Choosing moments to bound the energy of a seven-site cluster with 11 bonds in the Hubbard model

The seven sites have one orbital each, and the 11 bonds are 1–2–…–7, 1–7, 2–6, 2–7, 3–6 and 3–7. The Hamiltonian is H = −t Σ hᵢⱼ + Σ εᵢnᵢ + U Σ nᵢ↑nᵢ↓, where hᵢⱼ = Σσ (c†ᵢσ cⱼσ + h.c.) hops along a bond. Here t = 1 and U = 4, so energies are in units of t. The site energy εᵢ is −1 on sites 3 and 6, and 0 elsewhere.

E₀ is the lowest energy of this finite lattice model with seven electrons. Which of nine families of constraints raise a lower bound on it most cheaply?

Bounds are rounded outwards (lower ones down, upper ones up). Unless stated otherwise, gaps and percentages come from the printed numbers.

The one-electron levels are −3.964, −1.348, −0.618, −0.241, 1, 1.553 and 1.618, so seven free electrons leave an open shell, with one in the orbital at −0.241, at a total of −12.10. With the interaction, the best determinant found gives E₀ ≤ −5.692, and a Lanczos vector of spin 1/2 over 1225 determinants gives E₀ ≤ −6.416. Their difference, 0.724, serves as the correlation energy.

A ground state chosen with total Sᶻ = ½ makes the matrix ⟨A†B⟩ positive semidefinite for A, B in any list of operators, and has ⟨A†(Σnᵢ − 7)⟩ = ⟨A†(Sᶻ − ½)⟩ = 0, so the least ⟨H⟩ under these conditions is a lower bound. The first list has 1, cᵢσ, nᵢ, nᵢ↑nᵢ↓, cᵢ↑cᵢ↓, the spins Sᵢ and their adjoints. Averaging over the four permutations of the sites that preserve H leaves 133 unknown moments, and the bound is −10.758. No state has the optimal moments found. They make site 4 empty, single and double with probabilities p₀ = 0.000, p₁ = 1.000 and p₂ = 0.000, for which Cauchy–Schwarz limits √(⟨h₃₄⟩² + ⟨h₄₅⟩²) to √(8p₁)(√p₀ + √p₂) = 0.00, yet they have √(1.087² + 1.102²) = 1.55.

At site 2 the equations of motion are
  [c₂↑, H] = −c₁↑ − c₃↑ − c₆↑ − c₇↑ + 4n₂↓c₂↑,
  [n₂↓c₂↑, H] = 4n₂↓c₂↑ − (n₂↓c₁↑ − S⁻₂c₁↓ + c†₁↓c₂↑c₂↓) − (n₂↓c₃↑ − S⁻₂c₃↓ + c†₃↓c₂↑c₂↓) − (n₂↓c₆↑ − S⁻₂c₆↓ + c†₆↓c₂↑c₂↓) − (n₂↓c₇↑ − S⁻₂c₇↓ + c†₇↓c₂↑c₂↓).
They suggest some of these nine candidates, each taken together with adjoints, spin-rotated images and i ↔ j:
- Hubbard operators: nᵢ↓cᵢ↑ on the 7 sites
- hops: Σσ c†ᵢσ cⱼσ on the 11 bonds
- singlet pairs: cᵢ↑cⱼ↓ − cᵢ↓cⱼ↑ on the 11 bonds
- spin-dressed electrons: Sᶻᵢcⱼ↑ + S⁻ᵢcⱼ↓ on the 11 bonds
- charge-dressed electrons: nᵢcⱼ↑ on the 11 bonds
- spin twists: Sᵢ×Sⱼ on the 11 bonds
- assisted hops: Σσ (nᵢ,−σ − ½)c†ᵢσ cⱼσ on the 11 bonds
- distant spin dressings: Sᶻᵢcₖ↑ + S⁻ᵢcₖ↓ on the 8 pairs i, k two bonds apart
- two-site density matrices: ρ ⪰ 0 on the 11 bonds

Each round tries every candidate left. The table gives the share of the remaining gap that it closes, and in brackets the moments that it adds. Of those that close at least 2% and a third of the round's largest share, the best per added moment is kept. A row ends when its family is kept. Nothing tried in round 5 reaches 2%, so we stop there. Figures for sets whose bounds aren't printed use unrounded values.

candidate | round 1 | round 2 | round 3 | round 4 | round 5
Hubbard operators | 72% (54)
hops | 38% (120) | 0.2% (102) | 1% (76) | 1% (58) | 1% (40)
singlet pairs | 45% (52) | 4% (43) | 0% (43) | 0% (43) | 0% (33)
spin-dressed electrons | 0% (239) | 62% (270)
charge-dressed electrons | 47% (217) | 15% (239) | 11% (358) | 8% (440)
spin twists | 0% (55) | 0% (55) | 3% (45) | 1% (36) | 0.2% (36)
assisted hops | 41% (284) | 8% (251) | 0.1% (233) | 0.2% (212) | 0.2% (167)
distant spin dressings | 0% (153) | 17% (187) | 35% (332)
two-site density matrices | 33% (30) | 11% (0) | 1% (0) | 0.4% (0) | 0.1% (0)

round | added | moments | largest block | seconds for the kept set | E₀ ≥ | gap/correlation energy
1 | Hubbard operators | 187 | 11 | 0.07 | −7.651 | 171%
2 | spin-dressed electrons | 457 | 17 | 0.4 | −6.880 | 64%
3 | distant spin dressings | 789 | 23 | 1.1 | −6.716 | 41%
4 | charge-dressed electrons | 1229 | 32 | 2.5 | −6.692 | 38%

The spin-dressed electrons work together with the Hubbard operators: they raise the bound by under 0.001 in round 1, but by 0.771 in round 2. Once the Hubbard operators are in, the gain from charge-dressed electrons falls from 2.019 to 0.183. Leaving one family out of the final set multiplies its gap by 5.2 (Hubbard operators), 3.2 (spin-dressed electrons), 1.50 (distant spin dressings) and 1.09 (charge-dressed electrons).

Here are some uncertified moments of the optima found, beside the symmetry-averaged trial state's. Spin correlations are left out where the energy needn't fix them yet.

moment | round 1 | round 2 | round 4 | trial state
⟨n₁⟩ | 0.988 | 0.988 | 1.002 | 1.041
⟨n₂⟩ | 0.939 | 0.914 | 0.904 | 0.800
⟨n₃⟩ | 1.072 | 1.095 | 1.098 | 1.149
⟨n₄⟩ | 0.995 | 0.997 | 0.997 | 1.030
⟨n₁↑n₁↓⟩ | 0.065 | 0.079 | 0.081 | 0.085
⟨n₂↑n₂↓⟩ | 0.062 | 0.082 | 0.080 | 0.065
⟨n₃↑n₃↓⟩ | 0.128 | 0.156 | 0.163 | 0.203
⟨n₄↑n₄↓⟩ | 0.078 | 0.087 | 0.088 | 0.116
⟨h₁₂⟩ | 0.830 | 0.808 | 0.762 | 0.544
⟨h₂₃⟩ | 0.587 | 0.547 | 0.539 | 0.496
⟨h₂₇⟩ | 0.636 | 0.641 | 0.682 | 1.301
⟨h₃₄⟩ | 0.901 | 0.926 | 0.975 | 1.219
⟨h₃₆⟩ | 0.502 | 0.424 | 0.361 | 0.137
⟨S₁·S₂⟩ | – | −0.259 | −0.230 | −0.048
⟨S₂·S₃⟩ | – | −0.150 | −0.095 | −0.024
⟨S₂·S₇⟩ | – | −0.055 | −0.077 | −0.375
⟨S₃·S₄⟩ | – | −0.325 | −0.345 | −0.455

The mean occupations per one-electron orbital, each rounded on its own, are:

level | round 1 | round 2 | round 4 | trial state
−3.964 | 1.964 | 1.901 | 1.898 | 1.883
−1.348 | 1.796 | 1.784 | 1.769 | 1.757
−0.618 | 1.185 | 1.245 | 1.302 | 1.601
−0.241 | 1.103 | 1.110 | 1.010 | 0.932
1.000 | 0.621 | 0.593 | 0.563 | 0.150
1.553 | 0.185 | 0.176 | 0.245 | 0.460
1.618 | 0.146 | 0.191 | 0.213 | 0.217

With the multipliers checked in interval arithmetic, the families kept give −6.692 ≤ E₀ ≤ −6.416. For other values of U, here is the bracket with the first list and Hubbard operators, and the share of it that one more family closes.

U | −8 | −2 | 1 | 2 | 8 | 16
E₀ ≤ | −31.841 | −16.247 | −10.315 | −8.744 | −4.595 | −3.393
E₀ ≥ | −32.864 | −16.504 | −10.411 | −9.164 | −5.911 | −4.319
hops | 0% | 0% | 0% | 1% | 0% | 0%
singlet pairs | 0% | 0% | 0% | 1% | 3% | 3%
spin-dressed electrons | 24% | 28% | 60% | 68% | 72% | 80%
charge-dressed electrons | 46% | 44% | 38% | 26% | 14% | 11%
spin twists | 0% | 0% | 0% | 0% | 0% | 0%
assisted hops | 13% | 3% | 0.2% | 2% | 17% | 28%
distant spin dressings | 4% | 19% | 41% | 40% | 11% | 5%
two-site density matrices | 38% | 24% | 15% | 8% | 14% | 18%